An angle-dependent inverse-square term in three dimensions

(a) In polar coordinates in three dimensions, let K = −∇² − 1/r + V(θ)/r² with V = (1/4) cos²θ − cos³θ (ħ²/2m = 1). Decide whether K is bounded below, and if so enclose its lowest energy E₀.
(b) As in (a), with V = 4 cos²θ − cos³θ.
(c) As in (a), with V = 9 cos²θ − cos³θ.

Bounds are rounded outwards (lower ones down, upper ones up). Gaps and percentages come from the rounded numbers as printed.

(a) Let Λ be the lowest level of the angular operator H = L² + V. The radial problem has Λ/r², so by Hardy's inequality K is bounded below if Λ > −1/4, and not if Λ < −1/4. The ground state of H has no node, so work among functions of θ alone. The angular Laplacian is Δψ = ψ″ + ψ′ cot θ, with weight sin θ. With c = cos θ ∈ [−1, 1], V = c²/4 − c³.

For real W(θ), integrating ‖ψ′ + Wψ‖² by parts gives H = A†A + U, with A = d/dθ + W and U = V + div W − W², where div W = W′ + W cot θ. As A†A ≥ 0, Λ ≥ inf U, and a number lies under U if the difference can be written with no negative term. With W = (bc² + a) sin θ, U = b²c⁶ + (2ab − b²)c⁴ + (4b − 1)c³ + (a² − 2ab + 1/4)c² + (2a − 2b)c − a², and inf U is largest near a = 0.172 and b = 0.188. For W = (c²/5 + 1/5) sin θ,
  div W = 4c³/5 and W² = −c⁶/25 − c⁴/25 + c²/25 + 1/25
  U = c⁶/25 + c⁴/25 − c³/5 + 21c²/100 − 1/25
  U + 1/25 = c⁶/25 + c⁴/25 − c³/5 + 21c²/100 = c²(c − 3/4)²[(1/25)(c + 3/4)² + 17/200] + c²(957/6400 − 29c/400) ≥ 0
so Λ ≥ −1/25 = −0.04.

Take ψ = 1 + c/4, so that ψ′ = −(1/4) sin θ. Averaging over the normalized measure, ⟨cⁿ⁺²⟩/⟨cⁿ⟩ = (n + 1)/(n + 3) and odd moments vanish, so ⟨c²⟩ = 1/3 and ⟨c⁴⟩ = 1/5. Then
  norm = ⟨c²/16 + c/2 + 1⟩ = 1/48 + 1 = 49/48
  kinetic = ⟨−c²/16 + 1/16⟩ = −1/48 + 1/16 = 1/24
  potential = ⟨−c⁵/16 − 31c⁴/64 − 7c³/8 + c²/4⟩ = −31/320 + 1/12 = −13/960
and Λ ≤ (1/24 − 13/960)/(49/48) = 27/980 < 0.028.

So K is bounded below. Its Friedrichs extension has E₀ = −1/(1 + 2√(Λ + 1/4))², which increases with Λ: E₀ ≥ −1/(1 + 2√(21/100))² = −1/(1 + √21/5)² > −0.273 and E₀ ≤ −1/(1 + 2√(68/245))² < −0.237.

So −0.273 ≤ E₀ ≤ −0.237, a gap of 15% of the binding energy. Numerically (uncertified) E₀ ≈ −0.2381. On the same scale the lower bound misses it by 15%, and the upper by 0.46%.

(b) With c = cos θ ∈ [−1, 1], V = 4c² − c³.

With W = ac sin θ, U = a²c⁴ − c³ + (−a² + 3a + 4)c² − a, and inf U is largest near a = −0.943. For W = −(11c/12) sin θ,
  div W = 11/12 − 11c²/4 and W² = 121c²/144 − 121c⁴/144
  U = 121c⁴/144 − c³ + 59c²/144 + 11/12
  U − 11/12 = 121c⁴/144 − c³ + 59c²/144 = (36/59)c²(c − 59/72)² + 1955c⁴/8496 ≥ 0
so Λ ≥ 11/12 > 0.91666.

Take ψ = 1 + c/6 − c²/2, so that ψ′ = (c − 1/6) sin θ. Averaging over the normalized measure, ⟨cⁿ⁺²⟩/⟨cⁿ⟩ = (n + 1)/(n + 3) and odd moments vanish, so ⟨c²⟩ = 1/3, ⟨c⁴⟩ = 1/5 and ⟨c⁶⟩ = 1/7. Then
  norm = ⟨c⁴/4 − c³/6 − 35c²/36 + c/3 + 1⟩ = 1/20 − 35/108 + 1 = 98/135
  kinetic = ⟨−c⁴ + c³/3 + 35c²/36 − c/3 + 1/36⟩ = −1/5 + 35/108 + 1/36 = 41/270
  potential = ⟨−c⁷/4 + 7c⁶/6 + 11c⁵/36 − 38c⁴/9 + c³/3 + 4c²⟩ = 1/6 − 38/45 + 4/3 = 59/90
and Λ ≤ (41/270 + 59/90)/(98/135) = 109/98 < 1.11225.

So K is bounded below. Its Friedrichs extension has E₀ = −1/(1 + 2√(Λ + 1/4))², which increases with Λ: E₀ ≥ −1/(1 + 2√(7/6))² = −1/(1 + √42/3)² > −0.10013 and E₀ ≤ −1/(1 + 2√(267/196))² = −1/(1 + √267/7)² < −0.08994.

So −0.10013 ≤ E₀ ≤ −0.08994, a gap of 11% of the binding energy. Numerically (uncertified) E₀ ≈ −0.090246. On the same scale the lower bound misses it by 11%, and the upper by 0.34%.

(c) With c = cos θ ∈ [−1, 1], V = 9c² − c³.

With W = ac sin θ, U = a²c⁴ − c³ + (−a² + 3a + 9)c² − a, and inf U is largest near a = −1.94. For W = −2c sin θ,
  div W = 2 − 6c² and W² = 4c² − 4c⁴
  U = 4c⁴ − c³ − c² + 2
  U − 28/15 = 4c⁴ − c³ − c² + 2/15 = 4(c² − c/8 − 3/20)² + (11/80)(c − 6/11)² + 2/825 ≥ 0
so Λ ≥ 28/15 > 1.8666.

Take ψ = 1 − 3c²/4, so that ψ′ = (3c/2) sin θ. Averaging over the normalized measure, ⟨cⁿ⁺²⟩/⟨cⁿ⟩ = (n + 1)/(n + 3) and odd moments vanish, so ⟨c²⟩ = 1/3, ⟨c⁴⟩ = 1/5 and ⟨c⁶⟩ = 1/7. Then
  norm = ⟨9c⁴/16 − 3c²/2 + 1⟩ = 9/80 − 1/2 + 1 = 49/80
  kinetic = ⟨−9c⁴/4 + 9c²/4⟩ = −9/20 + 3/4 = 3/10
  potential = ⟨−9c⁷/16 + 81c⁶/16 + 3c⁵/2 − 27c⁴/2 − c³ + 9c²⟩ = 81/112 − 27/10 + 3 = 573/560
and Λ ≤ (3/10 + 573/560)/(49/80) = 741/343 < 2.1604.

So K is bounded below. Its Friedrichs extension has E₀ = −1/(1 + 2√(Λ + 1/4))², which increases with Λ: E₀ ≥ −1/(1 + 2√(127/60))² > −0.0655 and E₀ ≤ −1/(1 + 2√(3307/1372))² < −0.0593.

So −0.0655 ≤ E₀ ≤ −0.0593, a gap of 10% of the binding energy. Numerically (uncertified) E₀ ≈ −0.05993. On the same scale the lower bound misses it by 9.3%, and the upper by 1.1%.